Casimir bounds for Fe₁₂ as a square prism with all its sides capped

All 12 sites are Fe³⁺ (s = 5/2). H = Σ J Sᵢ·Sⱼ over 28 bonds (model values, cm⁻¹):
J = 30 on 1–5, 2–6, 3–7, 4–8
J = 20 on 1–2, 1–4, 2–3, 3–4, 5–6, 5–8, 6–7, 7–8
J = 10 on 1–9, 1–12, 2–9, 2–10, 3–10, 3–11, 4–11, 4–12, 5–9, 5–12, 6–9, 6–10, 7–10, 7–11, 8–11, 8–12
Bound E₀, the lowest of its 2.2×10⁹ energies, by splitting H into solvable pieces.

Bounds are rounded outwards (lower ones down, upper ones up). Gaps, the slack and its shares come from the printed numbers.

If H is a sum of pieces, E₀ is at least the sum of their lowest eigenvalues. S(A) sums the spins on the sites A, so S(A)² = Σ s(s+1) + 2Σ Sᵢ·Sⱼ. Two such spins of sizes a and b, coupled to c (written a ⊗ b → c), have S(A)·S(B) = [c(c+1) − a(a+1) − b(b+1)]/2. Images are under the 16 symmetries generated by (2 4)(6 8)(9 12)(10 11), (1 2)(3 4)(5 6)(7 8)(10 12) and (1 5)(2 6)(3 7)(4 8).

Minimizing each bond, E₀ ≥ −8×20×(5/2)×(5/2 + 1) − 4×30×(5/2)×(5/2 + 1) − 16×10×(5/2)×(5/2 + 1) = −3850. That would need S₁·S(2,4,5,9,12) = −5×8.75 = −43.75, below its minimum −33.75.

A star is a site with some of its neighbours. A linear program shares the couplings among stars:
  10 S₁·S(2,4,5,9,12) ≥ −10×(5/2)×(25/2 + 1) = −337.5 [8 images]
  10 S₁·S₅ ≥ −10×(5/2)×(5/2 + 1) = −87.5; likewise S₂·S₆, S₃·S₇ and S₄·S₈
Pairs in several pieces get their full J: 2×10 = 20 on 1–2; 3×10 = 30 on 1–5 (and pairs equivalent by symmetry). So E₀ ≥ −8×337.5 − 4×87.5 = −3050. No weights do better: ⟨Sᵢ·Sⱼ⟩ = −6.25 on 1–2, 1–9; −8.75 on 1–5 (and images) obeys all such inequalities at this energy. But it makes S(1,5,9)² = 26.25 + 2×(−8.75 − 2×6.25) = −16.25, below its minimum 0.75.

Adding triangles:
  (25/3) S₁·S(2,4,5) ≥ −(25/3)×(5/2)×(15/2 + 1) = −2125/12 [8 images]
  (5/3) S(1,2,9)² ≥ (5/3)×(1/2)×(3/2) = 5/4 [8 images]
  (10/3) S(1,5,9)² ≥ (10/3)×(1/2)×(3/2) = 5/2 [8 images]
Pairs in several pieces get their full J: 2×25/3 + 10/3 = 20 on 1–2; 2×25/3 + 2×20/3 = 30 on 1–5; 20/3 + 10/3 = 10 on 1–9 (and pairs equivalent by symmetry). Subtract the squares' s(s+1) terms, 120×(35/4) = 1050. So E₀ ≥ −8×2125/12 + 8×5/4 + 8×5/2 − 1050 = −7310/3. Bicliques such as S(1,6)·S(2,5,9) gain nothing.

S(A)², S(B)² and S(A)·S(B) commute, so mixed pieces are solvable too, bonded or not:
  0.7 S₁·S(2,4,5,9,12) + 0.1 S(2,4,5,9,12)² is least at 5/2 ⊗ 17/2 → 6: 0.7×(−23.75) + 0.1×80.75 = −8.55 [8 images]
  −0.2 S(1,2,5)·S(4,7,11) + 0.15 S(1,2,5)² + 0.05 S(4,7,11)² is least at 1/2 ⊗ 1/2 → 1: −0.2×0.25 + 0.15×0.75 + 0.05×0.75 = 0.1 [16 images]
  0.5 S(1,3)·S(2,4,5,7) − 0.3 S(2,4,5,7)² is least at 5 ⊗ 10 → 5: 0.5×(−55) − 0.3×110 = −60.5 [4 images]
  −0.1 S(1,9)·S(3,6,7,10) + 0.05 S(1,9)² + 0.05 S(3,6,7,10)² is least at 0 ⊗ 0 → 0: −0.1×0 + 0.05×0 + 0.05×0 = 0 [16 images]
  2.2 S₁·S(2,4,5,9) + 0.35 S(2,4,5,9)² is least at 5/2 ⊗ 7 → 9/2: 2.2×(−20) + 0.35×56 = −24.4 [16 images]
  4.8 S₉·S(1,2,5,6) + 4.2 S(1,2,5,6)² is least at 5/2 ⊗ 2 → 1/2: 4.8×(−7) + 4.2×6 = −8.4 [4 images]
  0.4 S₁·S₅ ≥ −0.4×(5/2)×(5/2 + 1) = −3.5; likewise S₂·S₆, S₃·S₇ and S₄·S₈
  −10.4 S₁·S₆ ≥ −10.4×(5/2)×(5/2) = −65; likewise S₁·S₈, S₂·S₅, S₂·S₇, S₃·S₆, S₃·S₈, S₄·S₅ and S₄·S₇
  0.2 S₁·S₇ ≥ −0.2×(5/2)×(5/2 + 1) = −1.75; likewise S₂·S₈, S₃·S₅ and S₄·S₆
Pairs in several pieces get their full J: 8.4 + 4×2.2 + 2×0.7 + 2×0.5 + 2×0.3 + 2×0.1 − 2×0.2 = 20 on 1–2; 4×0.7 + 2×0.2 − 4×0.1 − 8×0.2 − 2×0.6 = 0 on 1–3; 2×8.4 + 4×2.2 + 2×0.7 + 2×0.5 + 0.4 + 4×0.3 + 4×0.1 = 30 on 1–5; 8.4 + 4×0.7 + 2×0.3 + 2×0.2 + 4×0.1 − 2×0.1 − 4×0.2 − 2×0.6 − 10.4 = 0 on 1–6; 2×0.5 + 0.2 − 4×0.1 − 4×0.2 = 0 on 1–7; 4.8 + 2.2 + 3×0.7 + 2×0.2 + 6×0.1 − 0.1 = 10 on 1–9; 0.7 + 0.2 − 3×0.1 − 3×0.2 = 0 on 1–10; 2×0.2 − 4×0.1 = 0 on 9–10 (and pairs equivalent by symmetry). Subtract the squares' s(s+1) terms, 103.2×8.75 = 903. So E₀ ≥ −8×8.55 + 16×0.1 − 4×60.5 − 16×24.4 − 4×8.4 − 4×3.5 − 8×65 − 4×1.75 − 903 = −2176.8.

Any state's mean energy bounds E₀ from above. A collinear state with 2, 4, 5, 7 down frustrates 1–9, 1–12, 3–10, 3–11, 6–9, 6–10, 8–11, 8–12 and gives −4×187.5 − 8×125 − 8×62.5 + 8×62.5 = −1750. In a coupled state Sᵢ acts as gᵢS(A) (projection theorem), with g = 1 at first. Joining A to B adds the energy K times the product S(A)·S(B), where K = Σ J gᵢgⱼ over the bonds between them:
  Align S(1,3,6,8) to 10: g = 1/4.
  Align S(2,4,5,7) to 10: g = 1/4.
  Align S(9,10,11,12) to 10: g = 1/4.
  S(1,3,6,8) with S(2,4,5,7), 10 ⊗ 10 → 3: product (12 − 110 − 110)/2 = −104, K = 8×20×(1/4)×(1/4) + 4×30×(1/4)×(1/4) = 17.5, energy −1820; g scales by 1/2 and 1/2.
  S(1…8) with S(9,10,11,12), 3 ⊗ 10 → 7: product (56 − 12 − 110)/2 = −33, K = 16×10×(1/8)×(1/4) = 5, energy −165.
So E₀ ≤ −1820 − 165 = −1985, with S = 7.

method | certified E₀ | relative gap to −2026.8
28 bonds | ≥ −3850.0 | 90%
+ 252 stars | ≥ −3050.0 | 50%
+ 16 triangles | ≥ −2436.7 | 20%
+ 34 bicliques | ≥ −2436.7 | 20%
80 pieces as above | ≥ −2176.8 | 7.4%
best mixed pieces found on pairs, ≤ 6 connected sites, stars or bicliques (0.1 s) | ≥ −2166.2 | 6.9%
SDP, ⟨O†O⟩ ≥ 0 for O linear in the spins (9 moments, <0.1 s) | ≥ −2550.1 | 26%
SDP, O quadratic (189 moments, 0.3 s) | ≥ −2038.1 | 0.56%
collinear | ≤ −1750.0 | 14%
coupled | ≤ −1985.0 | 2.1%
matrix-product state (80 multiplets kept, S = 7, 8 s) | ≤ −2026.8 | 0

Uncertified ⟨Sᵢ·Sⱼ⟩, averaged over images, in the matrix-product state (coupled state in brackets): −6.41 (−6.50) on 1–2, −6.87 (−6.50) on 1–5, −1.10 (−1.03) on 1–9. The last split's slack, −2026.8 + 2176.8 = 150, divides among its pieces by how far their means in that state (from unrounded correlations) exceed their minima:
piece | mean | minimum | share with images
4.8 S₉·S(1,2,5,6) + 4.2 S(1,2,5,6)² | 5 | −8.4 | 36%
−0.2 S(1,2,5)·S(4,7,11) + 0.15 S(1,2,5)² + 0.05 S(4,7,11)² | 1.63 | 0.1 | 16%
2.2 S₁·S(2,4,5,9) + 0.35 S(2,4,5,9)² | −22.98 | −24.4 | 15%
−10.4 S₁·S₆ | −63.34 | −65 | 9%
0.5 S(1,3)·S(2,4,5,7) − 0.3 S(2,4,5,7)² | −57.7 | −60.5 | 7%
0.7 S₁·S(2,4,5,9,12) + 0.1 S(2,4,5,9,12)² | −7.34 | −8.55 | 6%
−0.1 S(1,9)·S(3,6,7,10) + 0.05 S(1,9)² + 0.05 S(3,6,7,10)² | 0.60 | 0 | 6%
0.4 S₁·S₅ | −2.75 | −3.5 | 2%
0.2 S₁·S₇ | −1.15 | −1.75 | 2%
Rounding makes the shares total 99%.